Two-electron density-matrix bounds for quartet TiOH, (9e, 9o)

The model geometry, chosen for the quartet, is Cs, with these bond lengths in Å: Ti–O 1.81; O–H 0.97. Angle: H–O–Ti 134°. H is the Coulomb Hamiltonian of 9 electrons in the 9 natural orbitals of a ⁴A″ CASSCF/def2-SVP solution, with 11 inner orbitals (9 a′, 2 a″) kept full. This finite model is defined by its integrals in double precision, and its lower bounds say nothing about the continuum.

Orbitals (Cs labels; main atomic weights; outer means beyond the valence shells):
1 (a′), 2 (a″): O 2p
3 (a′): σ(O–H); O 2p 63%, H 1s 31%
4 (a′): on Ti; Ti 4s 58%, Ti 3d 37%
5 (a″): Ti 3d
6 (a′): on Ti; Ti 3d 62%, Ti 4s 30%
7 (a′): σ*(O–H); H 1s 56%, O 2p 22%, non-valence 13%
8 (a″), 9 (a′): outer O p

The determinant Φ with occupations |222111000⟩ and unpaired spins up lies at −923.7149 hartree. E is H's lowest quartet eigenvalue, in millihartree (mEh) from there, and −E will be called the correlation energy. How closely does each positivity condition bound E, and what does it forbid?

Energy bounds are rounded outwards (lower ones down, upper ones up). The gaps and percentages that follow come from the printed numbers, and are rounded down where marked ≥.

⟨H⟩ is linear in the one- and two-electron density matrices (the moments), so its minimum under conditions that every state obeys is a lower bound, here certified in interval arithmetic. The minimizing moments are called the optimum. With annihilators a, occupations n = a†a and their total N, ⟨B†B⟩ ≥ 0 for any linear combination B of monomials aa (D), a†a† (Q) or a†a (G). For aaa (T1) or a†aa (T2), the three-electron terms cancel in ⟨B†B + BB†⟩ ≥ 0. T2′ is ⟨B†B + CC†⟩ ≥ 0, where C is of type a†aa and B adds single annihilators to it. The moments are averaged over the quartet (Ψ's below, too), and obey the sum rules ⟨S²⟩ = 15/4 and ⟨X(N − 9)⟩ = 0 for X = 1 or a†a. So the 9 electrons form 21/2 singlet and 51/2 triplet pairs, as do the 9 holes. The 918 distinct moments fill blocks of these sizes.
operators | A′ | A″
D, Q, spin 0 | 27 | 18
D, Q, spin 1 | 18 | 18
G, spin 0 | 45 | 36
G, spin 1 | 45 | 36
T1, spin 1/2 | 124 | 116
T1, spin 3/2 | 38 | 46
T2, spin 1/2 | 378 | 351
T2, spin 3/2 | 162 | 162

H couples Φ by V = 202 mEh to a function with occupations |220111200⟩ that lies Δ = 2103 above it, so those two alone reach about Δ/2 − √(V² + Δ²/4) = −19. Full CI (2,912 ⁴A″ functions) gives a state Ψ with the leading weights |222111000⟩ 0.967, |220111200⟩ 0.0066, |112111011⟩ 0.0065, |211111110⟩ 0.0048, |121111101⟩ 0.0045, |202111020⟩ 0.0042 and occupations 1.979, 1.978, 1.976, 1.000, 1.000, 1.000, 0.025, 0.021, 0.021. Ψ proves E ≤ −91.840 and is numerically exact, so a lower bound's gap to that is its own slack. Among cheaper upper bounds, CISD (304 functions) gives −88.5, CISDT (1,208 functions) gives −88.6 and CISDTQ (2,311 functions) gives −91.809, with excitations counted by orbital occupations.

In the ladder, Pauli caps each spin orbital at one electron. An eigenvalue is the least value of a condition's mean square over B with coefficients of norm 1, and the last column has those below −10⁻⁵ of the next two conditions, at each optimum.
conditions | E ≥ | gap | gap over −E | seconds | eigenvalues
D | −6764 | 6672.16 | 7265% | 0.4 | Q −3.5, G −16
D+Pauli | −5743 | 5651.16 | 6153% | 0.5 | Q −1.0, G −7.0
DQ | −1793 | 1701.16 | 1852% | 0.7 | G −2.6, T1 −0.50
DG | −100.66 | 8.82 | 9.6% | 0.9 | Q −0.069, T1 −0.068
DQG | −96.75 | 4.91 | 5.3% | 1.0 | T1 −0.0072, T2 −0.0094
DQG+T1 | −93.91 | 2.07 | 2.3% | 2.2 | T2 −0.0010, T2′ −0.0013
DQG+T2 | −92.577 | 0.737 | 0.80% | 16 | T1 −0.00011, T2′ −0.00037
DQG+T1+T2 | −92.553 | 0.713 | 0.78% | 22 | T2′ −0.00036
DQG+T1+T2′ | −92.122 | 0.282 | 0.31% | 19 | –

D alone lets orbital 5 [Ti 3d] hold 4.47 electrons, and Pauli closes 15% of the D gap.

The D+Pauli optimum violates Q, for example on orbital 5 [Ti 3d]. For B = a†₅↑a†₅↓, B†B = (1−n₅↑)(1−n₅↓) = 1 − n₅↑ − n₅↓ + n₅↑n₅↓ has the rounded mean 0.000 in Ψ, but −0.921 in that optimum. In all, Q closes 70% of the D+Pauli gap. Imposing this inequality alone gives E ≥ −5539, or 5.2% of the gain from Q.

The DQ optimum violates G, for example on orbitals 3 [σ(O–H)] and 5 [Ti 3d]. For B = a†₃↑a₅↓, B†B = (1−n₃↑)n₅↓ = n₅↓ − n₃↑n₅↓ has the mean 0.006 in Ψ, but −0.671 in that optimum. In all, G closes 99.7% of the DQ gap. Imposing this inequality alone gives E ≥ −1790, or 0.2% of the gain from G. All of G on these 2 orbitals gives E ≥ −1788, or 0.3% of that gain.

The DG optimum violates Q, for example on orbitals 1 [O 2p] and 6 [on Ti]. Take B₁ = a†₁↑a†₁↓ and B₂ = a†₆↑a†₆↓.
rounded mean of | Ψ | DG
B₁†B₁ = (1−n₁↑)(1−n₁↓) = 1 − n₁↑ − n₁↓ + n₁↑n₁↓ | 0.005 | 0.004
B₂†B₂ = (1−n₆↑)(1−n₆↓) = 1 − n₆↑ − n₆↓ + n₆↑n₆↓ | 0.000 | 0.000
B₁†B₂ = a₁↓a₁↑a†₆↑a†₆↓ = a†₆↑a†₆↓a₁↓a₁↑ | 0.000 | −0.033
In the last column B₂ has a mean square of about zero, which by Cauchy–Schwarz leaves no room for such a cross term. For B = B₁ + B₂, ⟨B†B⟩ = 0.004 + 0.000 − 2×0.033 = −0.062, against 0.005 in Ψ. In all, Q closes 44% of the DG gap. Imposing this 2×2 block alone gives E ≥ −100.62, or 1.0% of the gain from Q. All of Q on these 2 orbitals gives E ≥ −100.62, or 1.0% of that gain.

The DQG optimum violates T1, for example on orbitals 4 [on Ti] and 8 [outer O p]. For B = a₈↑a₄↓a₄↑ (braces are anticommutators), {B†, B} = n₄↑n₄↓n₈↑ + (1−n₄↑)(1−n₄↓)(1−n₈↑) = 1 − n₄↑ − n₄↓ − n₈↑ + n₄↑n₄↓ + n₄↑n₈↑ + n₄↓n₈↑ has the mean 0.0002 in Ψ, but −0.0019 in that optimum. In all, T1 closes 58% of the DQG gap. Imposing this inequality alone gains next to nothing. All of T1 on these 2 orbitals gains next to nothing.

The DQG optimum violates T2, for example on orbitals 3 [σ(O–H)], 4 [on Ti] and 7 [σ*(O–H)]. Take B₁ = a†₃↓a₄↑a₃↑ and B₂ = a†₇↓a₇↑a₄↑.
rounded mean of | Ψ | DQG
{B₁†, B₁} = n₃↑(1−n₃↓)n₄↑ + (1−n₃↑)n₃↓(1−n₄↑) = n₃↓ − n₃↑n₃↓ + n₃↑n₄↑ − n₃↓n₄↑ | 0.0050 | 0.0048
{B₂†, B₂} = n₄↑n₇↑(1−n₇↓) + (1−n₄↑)(1−n₇↑)n₇↓ | 0.0050 | −0.0003
{B₁†, B₂} = −[n₄↑ + (1−n₄↑)]a†₃↑a†₇↓a₇↑a₃↓ = −a†₃↑a†₇↓a₇↑a₃↓ | 0.0043 | 0.0039
The last column's −0.0003 for B₂ is already impossible, and the cross term makes it worse. For B = B₁ − B₂, ⟨B†B + BB†⟩ = 0.0048 − 0.0003 − 2×0.0039 = −0.0033, against 0.0014 in Ψ. In all, T2 closes 85% of the DQG gap. Imposing this 2×2 block alone gives E ≥ −96.73, or 0.5% of the gain from T2. All of T2 on these 3 orbitals gives E ≥ −96.71, or 1.0% of that gain.

The DQG+T1 optimum violates T2, for example on orbitals 1, 2 [O 2p], 5 [Ti 3d], 7 [σ*(O–H)] and 8 [outer O p]. Take B₁ = a†₂↓a₈↑a₅↑, B₂ = a†₇↓a₇↑a₂↑, B₃ = a†₁↓a₂↑a₁↑ and B₄ = a†₈↓a₈↑a₂↑, with {B₁†, B₂} = {B₁†, B₃} = 0.
rounded mean of | Ψ | DQG+T1
{B₁†, B₁} = (1−n₂↓)n₅↑n₈↑ + n₂↓(1−n₅↑)(1−n₈↑) = n₂↓ − n₂↓n₅↑ − n₂↓n₈↑ + n₅↑n₈↑ | 0.494093 | 0.493838
{B₂†, B₂} = n₂↑n₇↑(1−n₇↓) + (1−n₂↑)(1−n₇↑)n₇↓ | 0.005637 | 0.006225
{B₃†, B₃} = n₁↑(1−n₁↓)n₂↑ + (1−n₁↑)n₁↓(1−n₂↑) | 0.004829 | 0.004799
{B₄†, B₄} = n₂↑n₈↑(1−n₈↓) + (1−n₂↑)(1−n₈↑)n₈↓ | 0.000655 | 0.000593
{B₁†, B₄} = −[n₈↑ + (1−n₈↑)]a†₅↑a†₈↓a₂↓a₂↑ = −a†₅↑a†₈↓a₂↓a₂↑ | 0.004854 | 0.005254
{B₂†, B₃} = −[n₂↑ + (1−n₂↑)]a†₁↓a†₇↑a₇↓a₁↑ = −a†₁↓a†₇↑a₇↓a₁↑ | −0.000610 | −0.001032
{B₂†, B₄} = [n₂↑ + (1−n₂↑)]a†₇↑a†₈↓a₈↑a₇↓ = a†₇↑a†₈↓a₈↑a₇↓ | −0.000957 | −0.001344
{B₃†, B₄} = −[n₂↑ + (1−n₂↑)]a†₁↑a†₈↓a₈↑a₁↓ = −a†₁↑a†₈↓a₈↑a₁↓ | −0.000788 | −0.000940
For B = B₁ − 16B₂ − 15B₃ − 61B₄, the last column gives ⟨B†B + BB†⟩ = 0.493838 + 256×0.006225 + 225×0.004799 + 3721×0.000593 − 122×0.005254 − 480×0.001032 − 1952×0.001344 − 1830×0.000940 = −0.106270, against 1.265853 in Ψ. In all, T2 closes 66% of the DQG+T1 gap. Imposing this 4×4 block alone gains next to nothing. All of T2 on these 5 orbitals gains next to nothing.

T2′ closes 60% of the DQG+T1+T2 gap. Its eigenvalue −0.00036 at that optimum belongs to B = 0.94 a₉↑ + 0.10 a₇↑ + …

The optima's moments, here and above, are uncertified. In this selection, n with no arrow counts both spins, and S is an orbital's spin.
rounded mean of | Ψ | DQG+T1+T2′ | DQG+T1 | DQG | DQ
n₁ | 1.979 | 1.978 | 1.977 | 1.976 | 1.351
n₂ | 1.978 | 1.978 | 1.976 | 1.975 | 1.355
n₃ | 1.976 | 1.976 | 1.975 | 1.974 | 1.352
n₄ | 1.000 | 1.000 | 1.001 | 1.003 | 1.000
n₅ | 1.000 | 1.000 | 1.000 | 1.000 | 1.001
n₆ | 1.000 | 1.000 | 1.000 | 1.000 | 1.000
n₇ | 0.025 | 0.025 | 0.026 | 0.026 | 0.648
n₈ | 0.021 | 0.022 | 0.022 | 0.023 | 0.645
n₉ | 0.021 | 0.021 | 0.022 | 0.023 | 0.649
a†₇↑a†₇↓a₃↓a₃↑ | −0.082 | −0.083 | −0.084 | −0.091 | −0.091
a†₈↑a†₈↓a₂↓a₂↑ | −0.066 | −0.066 | −0.068 | −0.071 | −0.145
a†₉↑a†₉↓a₁↓a₁↑ | −0.064 | −0.065 | −0.067 | −0.070 | −0.133
S₅·S₆ | 0.250 | 0.250 | 0.250 | 0.250 | −0.002
S₄·S₆ | 0.250 | 0.250 | 0.250 | 0.249 | 0.000

So −92.122 ≤ E ≤ −91.840. CISD provably holds at least 88.5/96.75 ≥ 91.4% of the correlation energy by DQG, and 88.5/92.122 ≥ 96.0% by DQG+T1+T2′.